Combining N-representability conditions on a budget: 8 electrons in 6 orbitals of trans-diazene

trans-diazene (H₂N₂, SMILES [H]/N=N/[H], with its heavy atoms numbered from the left). Bond lengths in Å: N2–N3 1.23; N3–H4 1.04. We keep 8 electrons in 6 localized RHF/def2-SVP orbitals, and freeze the other 8. Filled in the mean field: 1 = σ(N3–H4), 2 = sp(N2), 3 = sp(N3), 4 = π(N2–N3). Empty: 5 = π*(N2–N3), 6 = σ*(N3–H4).

H = Σ h_pq E_pq + ½ Σ (pq|rs)(E_pq E_rs − δ_qr E_ps), where E_pq = a_p†a_q + b_p†b_q, and a and b annihilate up and down electrons. Our bounds are for this finite model, defined by these rounded integrals, with h_pq = h_qp, (pq|rs) = (qp|rs) = (rs|pq) and all others zero. Repulsion integrals under 5 were replaced by their mean field. All energies are in millihartree.
h11 = −4077, h22 = −3455, h33 = −3850, h44 = −3698, h55 = −3537, h66 = −2970, h12 = −47, h13 = −150, h16 = −558, h23 = 102, h26 = −15, h36 = 9, h45 = 238
(11|11) = 780, (11|22) = 304, (11|33) = 516, (11|44) = 438, (11|55) = 462, (11|66) = 677, (22|22) = 775, (22|33) = 289, (22|44) = 466, (22|55) = 505, (22|66) = 287, (33|33) = 775, (33|44) = 466, (33|55) = 505, (33|66) = 494, (44|44) = 528, (44|55) = 542, (44|66) = 406, (55|55) = 584, (55|66) = 429, (66|66) = 652
(13|13) = 28, (14|14) = 22, (15|15) = 27, (16|16) = 168, (24|24) = 33, (25|25) = 47, (34|34) = 33, (35|35) = 47, (36|36) = 35, (45|45) = 172, (46|46) = 11, (56|56) = 17
(11|12) = −19, (11|13) = 18, (11|16) = 58, (11|26) = 12, (11|36) = 42, (11|45) = −131, (22|12) = 9, (22|13) = −15, (22|16) = 32, (22|26) = −27, (22|36) = −11, (22|45) = 156, (33|13) = 27, (33|16) = 144, (33|26) = 11, (33|36) = −18, (33|45) = −156, (44|12) = 5, (44|16) = 92, (44|23) = −9, (44|36) = −14, (55|13) = 7, (55|16) = 109, (55|23) = −6, (55|26) = −5, (55|36) = −8, (66|12) = −16, (66|13) = 7, (66|16) = 20, (66|26) = 15, (66|36) = 33, (66|45) = −116
(12|16) = 6, (12|45) = 6, (13|16) = 19, (13|36) = 22, (13|45) = −17, (14|15) = −23, (14|34) = 12, (14|35) = −16, (14|46) = 12, (14|56) = −16, (15|25) = −5, (15|34) = −15, (15|35) = 20, (15|46) = −14, (15|56) = 19, (16|26) = −7, (16|36) = −14, (16|45) = −53, (24|25) = 38, (25|35) = −6, (26|45) = −11, (34|35) = −38, (34|46) = 6, (34|56) = −9, (35|46) = −8, (35|56) = 13, (36|45) = −8, (46|56) = −13

What is the best lower bound on the energy E of the lowest singlet that we can find, if the conditions that we add to P, Q and G may cost 2000 in all? The variational 2-RDM (two-electron reduced density matrix) lower bound, or bootstrap, is a semidefinite program. Its unknowns are the one- and two-body moments (expectation values), and it minimizes ⟨H⟩ under conditions that the true state meets. The moments that it finds, the minimizer, need not be those of any state. They can be taken real, and averaged over spin rotations and the changes of orbitals' signs that leave H unchanged. We start with the sum rules ⟨N⟩ = 8, ⟨E_pq N⟩ = 8⟨E_pq⟩ and ⟨S²⟩ = 0, and with ⟨O†O⟩ ≥ 0 for every O that removes two electrons (the P condition), adds two (Q) or moves one (G).

For orbital 1, say, α1 = a1†a1, β1 = b1†b1, α1′ = 1 − α1, n1 = E11, m1 = 2 − n1, S1 is its spin, and z1 and d1 project on zero and double occupation. A configuration lists the number of electrons in each orbital. The upper bound comes from a trial state, here the lowest singlet eigenvector, at −17681.799. Its main configurations, with their weights rounded down, are 222200 93.9%, 222020 4.4%, 022202 0.82%, 122111 0.24%, 202220 0.14%, 220220 0.11%. Numbers are computed in floating point unless they are called proved. Proved bounds are rounded outwards. Unproved energies and gains can be off by 1 in their last digit, as we round them so that they add up. Working uses the printed numbers, an expectation value given without working uses the unrounded moments, and a 0 may be a small number rounded.

P, Q and G give −17684.466, which leaves a gap of 2.667. We show a few of the moments, rounded, in units of 10⁻⁴. We mostly pick ones that differ a lot from the trial state's, or that a test below depends on.
moment | meaning | trial state | minimizer
m1m4 | holes in σ(N3–H4) times holes in π(N2–N3) | 45 | 106
m1n5 | holes in σ(N3–H4) times electrons in π*(N2–N3) | 56 | 139
m1n6 | holes in σ(N3–H4) times electrons in σ*(N3–H4) | 393 | 447
n5n6 | electrons in π*(N2–N3) times electrons in σ*(N3–H4) | 52 | 165
E61² | a pair from σ(N3–H4) to σ*(N3–H4) | −1853 | −1948
E41E65 | electrons from σ(N3–H4) to π(N2–N3) and from π*(N2–N3) to σ*(N3–H4) | 269 | 397
E51E64 | electrons from σ(N3–H4) to π*(N2–N3) and from π(N2–N3) to σ*(N3–H4) | 115 | 422
Against the trial state, the minimizer changes the terms of H that move no electrons by +3.36. Among the others, it saves most on moving two electrons from σ(N3–H4) and π(N2–N3) to π*(N2–N3) and σ*(N3–H4) (−1.74), then a pair from σ(N3–H4) to σ*(N3–H4) (−1.60), then a pair from sp(N3) to σ*(N3–H4) (−0.70).
With K = n5 + n6 electrons excited, ⟨K(K − 1)⟩/⟨K⟩ would be 1 for double excitations alone. It is 1.04 in the trial state and 1.21 in the minimizer, whose excitations come in larger bunches.

Erdahl's T1 condition is ⟨O†O + OO†⟩ ≥ 0 for any sum O of products of three annihilators. The three-body terms cancel. T2 is like T1, but for products of a creator followed by two annihilators. The negative eigenvalues of the whole T1 matrix, over spin orbitals, add up to −218 in those units, with most weight on products of the orbitals 156 (17%), 146 (15%), 166 (11%) and 455 (10%). Those of T2 add up to −2062, led by 4†16 (6%), 5†16 (5%), 1†16 (4%) and 6†46 (4%).

To find the numbered tests, we scan thousands of simple inequalities at the minimizer, and pick a few that it breaks, favouring short ones with a large estimated gain.

(1) This tests the amplitude for moving two electrons from σ(N3–H4) and π*(N2–N3) to π(N2–N3) and σ*(N3–H4) with the T2 operators u = b4†a4a5, v = b4†a1a6 and w = b1†a4a6, writing (u,v) for ⟨u†v + vu†⟩.
(u,u) = ⟨α4β4′α5 + α4′β4α5′⟩ = ⟨½ m4 − z4 + ⅔ S4·S5⟩ = ½(946) − 459 + ⅔(−8) ≈ 8.7
(v,v) = ⟨α1β4′α6 + α1′β4α6′⟩ = ⟨½ m1 − ¼ m1m4 − ¼ m1n6 + ¼ m4n6 + ⅓ S1·S4 + ⅓ S1·S6 + ⅓ S4·S6⟩ = ½(231) − ¼(106) − ¼(447) + ¼(107) + ⅓(−19) + ⅓(−9) + ⅓(7) = −3, which is already impossible
(w,w) = ⟨β1′α4α6 + β1α4′α6′⟩ = ⟨½ m4 − ¼ m1m4 + ¼ m1n6 − ¼ m4n6 + ⅓ S1·S4 + ⅓ S1·S6 + ⅓ S4·S6⟩ = ½(946) − ¼(106) + ¼(447) − ¼(107) + ⅓(−19) + ⅓(−9) + ⅓(7) = 524.5
(u,v) = ⟨a1†a6†a5a4⟩ = ⟨⅙ E14E65 − ⅙ E64E15⟩ = ⅙(11) − ⅙(8) = 0.5
(u,w) = ⟨−a6†b4†b1a5⟩ = ⟨−⅓ E41E65 − ⅙ E61E45⟩ = −⅓(397) − ⅙(−266) = −88
(v,w) = ⟨−a4†b4†b1a1⟩ = ⟨−½ E41²⟩ = −½(75) = −37.5
For O = 6u + 5v + w, (O,O) = 36(8.7) + 25(−3) + 524.5 + 60(0.5) + 12(−88) + 10(−37.5) ≈ −638, which is impossible. The trial state gives 187.

(2) This tests the amplitude for moving two electrons from σ(N3–H4) and π*(N2–N3) to π(N2–N3) and σ*(N3–H4) with the T2 operators u = E41a6, v = E56a6 and w = E51a1.
(u,u) = ⟨m1 − ½ m1m4 − ½ m1n6 + ½ m4n6 − 2 S1·S4⟩ = 231 − ½(106) − ½(447) + ½(107) − 2(−19) = 46
(v,v) = ⟨½ n5 + d6 − ½ n5n6⟩ = ½(1024) + 115 − ½(165) = 544.5
(w,w) = ⟨1 − m1 − ½ n5 + z1 + ½ m1n5⟩ = 10000 − 231 − ½(1024) + 101 + ½(139) = 9427.5
(u,v) = ⟨½ E41E65⟩ = ½(397) = 198.5
(u,w) = ⟨−½ E51E64 − ½ E61E54⟩ = −½(422) − ½(872) = −647
(v,w) = ⟨½ E61²⟩ = ½(−1948) = −974
For O = 19u − 5v + w, (O,O) = 361(46) + 25(544.5) + 9427.5 − 190(198.5) + 38(−647) − 10(−974) = −12915, which is impossible. The trial state gives 8105. Mixing in 12915/21020 ≈ 61% of the trial state would repair it, so alone it can close at most that much of the gap.

(3) This tests the amplitude for moving two electrons from σ(N3–H4) and π*(N2–N3) to π(N2–N3) and σ*(N3–H4) with the T2 operators u = E41a6, v = E56a6 and w = E14a6.
(u,u) = ⟨m1 − ½ m1m4 − ½ m1n6 + ½ m4n6 − 2 S1·S4⟩ = 231 − ½(106) − ½(447) + ½(107) − 2(−19) = 46
(v,v) = ⟨½ n5 + d6 − ½ n5n6⟩ = ½(1024) + 115 − ½(165) = 544.5
(w,w) = ⟨m4 − ½ m1m4 + ½ m1n6 − ½ m4n6 − 2 S1·S4⟩ = 946 − ½(106) + ½(447) − ½(107) − 2(−19) = 1101
(u,v) = ⟨½ E41E65⟩ = ½(397) = 198.5
(u,w) = ⟨E41²⟩ = 75
(v,w) = ⟨½ E14E65⟩ = ½(11) = 5.5
For O = 14u − 5v − w, (O,O) = 196(46) + 25(544.5) + 1101 − 140(198.5) − 28(75) + 10(5.5) = −6105.5, which is impossible. The trial state gives 4822. So alone it can close at most 6105.5/10927.5 ≈ 56% of the gap.

(4) This tests the amplitude for moving two electrons from σ(N3–H4) and π*(N2–N3) to π(N2–N3) and σ*(N3–H4) with the T2 operators u = a4†a1a6, v = b5†a6b6 and w = b1†b4a6.
(u,u) = ⟨α1α4′α6 + α1′α4α6′⟩ = ⟨½ m1 − ¼ m1m4 − ¼ m1n6 + ¼ m4n6 − ⅓ S1·S4 + ⅓ S1·S6 − ⅓ S4·S6⟩ = ½(231) − ¼(106) − ¼(447) + ¼(107) − ⅓(−19) + ⅓(−9) − ⅓(7) = 5
(v,v) = ⟨β5′α6β6 + β5α6′β6′⟩ = ⟨½ n5 + d6 − ½ n5n6⟩ = ½(1024) + 115 − ½(165) = 544.5
(w,w) = ⟨β1′β4α6 + β1β4′α6′⟩ = ⟨½ m4 − ¼ m1m4 + ¼ m1n6 − ¼ m4n6 − ⅓ S1·S4 + ⅓ S1·S6 − ⅓ S4·S6⟩ = ½(946) − ¼(106) + ¼(447) − ¼(107) − ⅓(−19) + ⅓(−9) − ⅓(7) = 532.5
(u,v) = ⟨−a4†b6†b5a1⟩ = ⟨−⅓ E41E65 − ⅙ E61E45⟩ = −⅓(397) − ⅙(−266) = −88
(u,w) = ⟨a4†b4†b1a1⟩ = ⟨½ E41²⟩ = ½(75) = 37.5
(v,w) = ⟨−b1†b6†b5b4⟩ = ⟨−⅙ E14E65 + ⅙ E64E15⟩ = −⅙(11) + ⅙(8) = −0.5
For O = 14u + 2v − w, (O,O) = 196(5) + 4(544.5) + 532.5 + 56(−88) − 28(37.5) − 4(−0.5) = −2285.5, which is impossible. The trial state gives 1165.

Braces limit O to some orbitals. Three sets in braces give the orbitals for each of O's three factors. Doublet or quartet limits O to that spin.
A condition's cost is its number of Lagrange multipliers: one for an equation or inequality, and r(r + 1)/2 for each spin block with r rows, which makes 2034 for P, Q and G. Its least eigenvalue is that of its matrix at the current minimizer, in the moments' units, with a row for each distinct product of operators. Its gain is the rise in the bound when we add it and solve again.
These are the candidates, each tried on its own. Some come from the tests. The others are of types drawn at random, with any orbitals picked from many choices for a large estimated gain, at this minimizer or at the one with another candidate added.
condition | cost | least eigenvalue | gain
(a) (2) alone | 1 | – | 0.259
(b) (3) alone | 1 | – | 0.236
(c) T1 on {1,2,3,6} | 220 | −9.3 | 0.421
(d) T1 on {1,3,6}{1,4,5,6}{3,4,5,6} | 796 | −18 | 0.683
(e) T1 on {1,6}{1,2,3,6}{2,3,4,5,6} | 1008 | −18 | 0.692
(f) T1 on {1,3,6}{1,2,4,6}{1,3,5,6} | 1217 | −18 | 0.811
(g) quartet T2 on {1,3,4,5,6} | 1275 | −22 | 1.692
(h) quartet T2 on {1,2,3,4,6}†{1,4,5,6}{2,4,5,6} | 1275 | −20 | 1.130

Do the gains add? We try some pairs.
conditions | cost | sum of their gains | gain together
(a) and (c) | 221 | 0.680 | 0.576
(a) and (d) | 797 | 0.942 | 0.749
(a) and (e) | 1009 | 0.951 | 0.702
(b) and (d) | 797 | 0.919 | 0.718
(b) and (g) | 1276 | 1.928 | 1.692
(c) and (f) | 1437 | 1.232 | 0.811
(c) and (g) | 1495 | 2.113 | 1.807
(c) and (h) | 1495 | 1.551 | 1.429
(d) and (h) | 2071 | 1.813 | 1.457
(f) and (g) | 2492 | 2.503 | 1.841
(f) and (h) | 2492 | 1.941 | 1.514
(g) and (h) | 2550 | 2.822 | 1.974
Of these pairs, (g) and (h) overlap most, by 0.848. No pair gains much more than its parts.

These are all the combinations that fit the budget and leave no room for another candidate.
conditions | cost | sum of their gains | gain together
(a), (b), (c) and (d) | 1018 | 1.599 | 0.825
(a), (b), (c) and (e) | 1230 | 1.608 | 0.712
(a), (b), (c) and (f) | 1439 | 1.727 | 0.840
(a), (b), (c) and (g) | 1497 | 2.608 | 1.807
(a), (b), (c) and (h) | 1497 | 2.046 | 1.429
(a), (b), (d) and (e) | 1806 | 1.870 | 0.833
We keep (a), (b), (c) and (g). Adding up the separate gains would have made the same choice.

The gap is now 0.860. What is still wrong with the minimizer?
moment | meaning | trial state | minimizer
m1n6 | holes in σ(N3–H4) times electrons in σ*(N3–H4) | 393 | 405
m2n6 | holes in sp(N2) times electrons in σ*(N3–H4) | 7 | 40
n5n6 | electrons in π*(N2–N3) times electrons in σ*(N3–H4) | 52 | 99
E41E42 | electrons from σ(N3–H4) to π(N2–N3) and from sp(N2) to π(N2–N3) | −29 | −64
E61E54 | electrons from σ(N3–H4) to σ*(N3–H4) and from π(N2–N3) to π*(N2–N3) | 789 | 831
Against the trial state, the minimizer changes the terms of H that move no electrons by +1.53. Among the others, it saves most on moving two electrons from σ(N3–H4) and π(N2–N3) to π*(N2–N3) and σ*(N3–H4) (−0.56), then two electrons from sp(N2) and π(N2–N3) to π*(N2–N3) and σ*(N3–H4) (−0.39), then an electron from π(N2–N3) to π*(N2–N3) (−0.28).

The negative eigenvalues of T1 add up to −35, led by 455 (28%), 266 (15%), 445 (13%) and 456 (8%). Those of T2 add up to −658, led by 4†16 (5%), 5†16 (5%), 5†45 (4%) and 1†26 (4%).

(5) This tests the amplitude for moving two electrons from σ(N3–H4) and sp(N2) to π(N2–N3) with the T2 operators u = b4†a1a6, v = b6†a5a6 and w = b2†a4a6.
(u,u) = ⟨α1β4′α6 + α1′β4α6′⟩ = ⟨½ m1 − ¼ m1m4 − ¼ m1n6 + ¼ m4n6 + ⅓ S1·S4 + ⅓ S1·S6 + ⅓ S4·S6⟩ = ½(218) − ¼(51) − ¼(405) + ¼(61) + ⅓(−17) + ⅓(−11) + ⅓(6) ≈ 2.9
(v,v) = ⟨α5α6β6′ + α5′α6′β6⟩ = ⟨½ n6 − d6 + ⅔ S5·S6⟩ = ½(247) − 106 + ⅔(−18) = 5.5
(w,w) = ⟨β2′α4α6 + β2α4′α6′⟩ = ⟨½ m4 − ¼ m2m4 + ¼ m2n6 − ¼ m4n6 + ⅓ S2·S4 + ⅓ S2·S6 + ⅓ S4·S6⟩ = ½(934) − ¼(7) + ¼(40) − ¼(61) + ⅓(0) + ⅓(−5) + ⅓(6) ≈ 460
(u,v) = ⟨−a1†b6†b4a5⟩ = ⟨−⅙ E14E65 − ⅓ E64E15⟩ = −⅙(17) − ⅓(−3) ≈ −1.8
(u,w) = ⟨−a4†b4†b2a1⟩ = ⟨−½ E41E42⟩ = −½(−64) = 32
(v,w) = ⟨−a4†b6†b2a5⟩ = ⟨−⅙ E42E65 − ⅓ E62E45⟩ = −⅙(32) − ⅓(−82) = 22
For O = 12u + 7v − w, (O,O) = 144(2.9) + 49(5.5) + 460 + 168(−1.8) − 24(32) − 14(22) ≈ −231, which is impossible. The trial state gives 488.

T2′ extends T2 by letting each of its two squares add its own single annihilators, on any of the same orbitals, to O.
Leaving out each addition in turn would lose 0.000, 0.000, 0.115 and 1.209. So (2), for one, could now be dropped. For comparison, P, Q and G would leave 1.330 with all of T1 at a cost of 2695, or 0.032 with all of T2′ at a cost of 30201.

For the conditions that we kept, the Lagrange multipliers write H as a constant plus terms with nonnegative expectation values (a sum-of-squares certificate, too long to print). Rounding them and the trial state, checking in exact arithmetic and rounding the result outwards proves −17682.660 ≤ E ≤ −17681.799.
Evaluating the certificate in the trial state shows where the remaining gap is, rounded so as to add up: 0.018 in P, 0.213 in Q, 0.315 in G, 0.105 in T1 on {1,2,3,6} and 0.209 in quartet T2 on {1,3,4,5,6}. The other conditions have under 0.001 each.